Bazley's bounds for two electrons on a 4-sphere

Two electrons on the surface of a 4-sphere in ℝ⁵ have H = −½(∇₁² + ∇₂²) + V, with V = 8/r along the chord r, for unit radius. For a radius of 8 bohr the energy is E/64 hartree. E is the lowest level of symmetry ³D°, whose states are functions of r times (x₁y₂ − x₂y₁)(z₁ + z₂) + (x₁z₂ − x₂z₁)(y₁ + y₂).

Bounds are rounded outwards (lower ones down, upper ones up). Gaps come from the printed numbers.

Write the state as f(r) times the free state with orbital momenta 1 and 2. On f, H = 7 + K + V, and means ⟨…⟩ have the weight r⁵(4 − r²)³ on [0, 2]. Here Krᵏ = ¼k(k + 12) rᵏ − k(k + 4) rᵏ⁻², so Kr² = −12 + 7r² and Kr⁴ = −32r² + 16r⁴. ⟨Krᵏ⟩ = 0 and ⟨r⟩ = 1280/1001 give ⟨r⁻¹⟩ = 64/77, ⟨r²⟩ = 12/7, ⟨r³⟩ = 1024/429, ⟨r⁴⟩ = 24/7, ⟨r⁵⟩ = 12288/2431, ⟨r⁶⟩ = 160/21, ⟨r⁷⟩ = 49152/4199, ⟨r⁸⟩ = 128/7 and ⟨r⁹⟩ = 65536/2261.

K has eigenfunctions f₀ = 1, f₁ = 1 − (7/12)r² and f₂ = 1 − (4/3)r² + (3/8)r⁴, at 0, 7 and 16, and ⟨f₁²⟩ = ⟨1 − (7/6)r² + (49/144)r⁴⟩ = 1 − 2 + 7/6 = 1/6 and ⟨f₂²⟩ = ⟨1 − (8/3)r² + (91/36)r⁴ − r⁶ + (9/64)r⁸⟩ = 1 − 32/7 + 26/3 − 160/21 + 18/7 = 1/21. If P projects on the first n, Schwarz's inequality gives Bazley's V ≥ P(PV⁻¹P)⁻¹P. K plus this smaller operator is an n × n matrix with all other levels untouched, so its levels are lower bounds. V⁻¹ = r/8 needs
⟨f₀|r|f₀⟩ = ⟨r⟩ = 1280/1001
⟨f₀|r|f₁⟩ = ⟨r − (7/12)r³⟩ = 1280/1001 − 1792/1287 = −1024/9009
⟨f₁|r|f₁⟩ = ⟨r − (7/6)r³ + (49/144)r⁵⟩ = 1280/1001 − 3584/1287 + 12544/7293 = 32768/153153
⟨f₀|r|f₂⟩ = ⟨r − (4/3)r³ + (3/8)r⁵⟩ = 1280/1001 − 4096/1287 + 4608/2431 = −1280/153153
⟨f₁|r|f₂⟩ = ⟨r − (23/12)r³ + (83/72)r⁵ − (7/32)r⁷⟩ = 1280/1001 − 5888/1287 + 42496/7293 − 10752/4199 = −5120/171171
⟨f₂|r|f₂⟩ = ⟨r − (8/3)r³ + (91/36)r⁵ − r⁷ + (9/64)r⁹⟩ = 1280/1001 − 8192/1287 + 7168/561 − 49152/4199 + 9216/2261 = 177920/2909907.
Normalized, V⁻¹ ≈ [[0.1598, −0.03480, −0.004787], [−0.03480, 0.1605, −0.04197], [−0.004787, −0.04197, 0.1605]], which is inverted before rounding.
n = 1 gives the level 8/(1280/1001) ≈ 6.256 < 7, so E − 7 ≥ 6.256.
For n = 2, inverting and adding K gives [[6.5663, 1.4241], [1.4241, 13.5407]], with lowest eigenvalue 10.0535 − √(3.4872² + 1.4241²) ≈ 6.287 < 16, so E − 7 ≥ 6.286.
For n = 3, inverting and adding K gives [[6.622, 1.597, 0.615], [1.597, 14.075, 1.898], [0.615, 1.898, 22.745]], with lowest eigenvalue 6.291 < 27, so E − 7 ≥ 6.291.

From above, ⟨1/r − (7/12)r⟩ = 64/77 − 320/429 = 256/3003 and ⟨1/r − (7/6)r + (49/144)r³⟩ = 64/77 − 640/429 + 3136/3861 = 4096/27027 give the Ritz matrix [[6.649, 1.671], [1.671, 14.275]], with lowest eigenvalue 10.462 − √(3.813² + 1.671²) ≈ 6.299. Here are the bounds on E − 7, with gaps relative to V's shift of this level, about 6.29.
n | lower | upper | gap
1 | 6.256 | 6.650 | 6.3%
2 | 6.286 | 6.300 | 0.22%
4 | 6.2927 | 6.2940 | 0.021%
8 | 6.293563 | 6.293643 | 0.0013%
16 | 6.2936272 | 6.2936313 | 6.5×10⁻⁵%
32 | 6.29363078 | 6.29363095 | 2.7×10⁻⁶%
Even functions miss the cusp f′(0)/f(0) = 8/5. Inner projections and Rayleigh–Ritz on 4 powers of r, odd ones included (10 ms), give 6.293630932 ≤ E − 7 ≤ 6.293630944. Altogether 13.293630932 ≤ E ≤ 13.293630944.